Certifying the spin gap of a C₁₀H₁₀ dication with one triangle in the Pariser–Parr–Pople model

The neutral parent is C₁₀H₁₀, with the SMILES C=CC(C=C)=CC=C1C=C1. Its 10 carbons, numbered in that order, have one π orbital each, and the 10 bonds are 1–2–3–4–5, 6–7–8–9–10, 3–6 and 8–10. The Hamiltonian is H = −t Σ hᵢⱼ + U Σ nᵢ↑nᵢ↓ + Σ Vᵢⱼ(nᵢ − 1)(nⱼ − 1), where hᵢⱼ = Σσ (c†ᵢσ cⱼσ + h.c.) hops along a bond. Here t = 2.4 eV and U = 8 eV. The geometry is idealized as flat, with bonds of 1.4 Å, regular rings, radial bonds from the rings and 120° angles in the chains; 1–2–3–4, 6–3–4–5, 2–3–6–7, 3–6–7–8 and 6–7–8–10 are trans. The last sum has each pair of atoms once. At r Å apart, Vᵢⱼ is the screened form U/(2√(1 + 0.6117r²)) rounded to 0.01 eV, which at the shortest distances gives 2.70 eV at 1.40 Å, 1.87 eV at 2.42 Å and 1.71 eV at 2.70 Å.

For eight π electrons in this finite lattice model, E(S) is the lowest energy with total spin S. Which spin lies lowest, and by how much?

Bounds are rounded outwards (lower ones down, upper ones up). Gaps and percentages come from the rounded numbers.

The Hückel levels are −5.405, −4.671, −2.400 (twice), −0.249, 1.640, 2.400 (twice), 3.765 and 4.920 eV, so eight free electrons close a shell below a gap of 2.151 eV. The table has the first four of the five possible spins.

S | multiplets | free electrons | E(S) ≤ (Lanczos vector)
0 | 13,860 | −29.75 | −21.914
1 | 20,790 | −27.60 | −20.404
2 | 8,250 | −23.56 | −17.773
3 | 1,155 | −16.49 | −13.128

The trial states suggest Δ = E(1) − E(0) ≈ 1.510 eV, but a positive lower bound on Δ needs a lower bound on E(1) above −21.914 eV. We minimize ⟨H⟩ over moments for which ⟨A†B⟩ is a positive semidefinite matrix, and verify the dual solution in interval arithmetic. The sector enters as ⟨A†Z⟩ = 0 for Z = Σnᵢ − 8 and the total Sᶻ − S and S⁺, which annihilate a multiplet's top state. Rung 0 draws A and B from 1, cᵢσ, nᵢ, nᵢ↑nᵢ↓, cᵢ↑cᵢ↓ and the spins Sᵢ, and each later rung adds a family, all together with adjoints, spin-rotated images and i ↔ j.

rung | added | moments | seconds | E(0) ≥ | E(1) ≥ | Δ ≥ | Δ ≤
0 | – | 335 and 615 | 0.7 | −29.176 | −27.199 | −5.285 | 8.772
1 | nᵢ↓cᵢ↑ on the 10 atoms | 470 and 885 | 1.0 | −23.818 | −22.715 | −0.801 | 3.414
2 | c†ᵢσ cⱼσ′ and cᵢσ cⱼσ′ on the 10 bonds | 1015 and 2351 | 12 | −22.627 | −21.204 | 0.710 | 2.223
3 | Sᶻᵢcⱼ↑ + S⁻ᵢcⱼ↓ on the 10 bonds | 1464 and 3255 | 18 | −22.296 | −20.923 | 0.991 | 1.892

Rung 2 is the first to prove Δ > 0, and the last bracket is 60% as wide as the expected gap. For the other spins, rung 1 without the condition on S⁺ gives E(S) ≥ −19.629 eV for all S ≥ 2. So the ground state is a singlet, and these bounds put every other spin at least 0.991 eV higher. The differences of each rung's two lower bounds, 1.103, 1.423 and 1.373 eV from rung 1 on, are only estimates. At rung 1, a rotation-invariant mixture with only ⟨S²⟩ ≥ 2 has 470 moments and gives E(1) ≥ −23.818 eV, a loss of 1.103 eV. Keeping Sᶻ = 1 but dropping the condition on S⁺ gives −22.715 eV, with no loss at these digits.

Some uncertified moments at rung 3, beside the trial states', are:

moment | S = 0, optimum | S = 0, trial | S = 1, optimum | S = 1, trial
⟨Sᶻ₁⟩ | 0.000 | 0.000 | 0.245 | 0.302
⟨Sᶻ₂⟩ | 0.000 | 0.000 | 0.089 | 0.106
⟨Sᶻ₃⟩ | 0.000 | 0.000 | 0.086 | 0.114
⟨Sᶻ₄⟩ | 0.000 | 0.000 | 0.092 | 0.102
⟨Sᶻ₅⟩ | 0.000 | 0.000 | 0.242 | 0.295
⟨Sᶻ₆⟩ | 0.000 | 0.000 | 0.038 | −0.048
⟨Sᶻ₇⟩ | 0.000 | 0.000 | 0.146 | 0.097
⟨Sᶻ₈⟩ | 0.000 | 0.000 | 0.010 | 0.004
⟨h₁₂⟩ | 1.437 | 1.481 | 1.110 | 1.012
⟨h₂₃⟩ | 1.005 | 0.999 | 1.009 | 1.032
⟨h₃₄⟩ | 1.013 | 1.014 | 1.009 | 1.027
⟨h₃₆⟩ | 0.896 | 0.830 | 0.968 | 0.866
⟨h₄₅⟩ | 1.432 | 1.474 | 1.111 | 1.033
⟨h₆₇⟩ | 1.434 | 1.490 | 1.210 | 1.451
⟨h₇₈⟩ | 0.766 | 0.720 | 0.848 | 0.800
⟨h₈₉⟩ | 1.177 | 1.196 | 1.128 | 1.158
electrons per orbital at −4.671 | 1.942 | 1.945 | 1.933 | 1.942
electrons per orbital at −2.400 | 1.843 | 1.879 | 1.444 | 1.442
electrons per orbital at −0.249 | 0.186 | 0.111 | 0.940 | 0.940
electrons per orbital at 1.640 | 0.074 | 0.067 | 0.129 | 0.121

For the plain Hubbard model on the same graph, in units of t, the first rungs give these lower bounds on Δ.

model | E(0) ≤ | E(1) ≤ | difference | rung 1 | rung 2
Hubbard, U = 1t | −10.931 | −10.166 | 0.765 | 0.537 | 0.658
Hubbard, U = 2t | −9.777 | −9.106 | 0.671 | 0.129 | 0.402
Hubbard, U = 4t | −8.189 | −7.665 | 0.524 | −0.465 | −0.002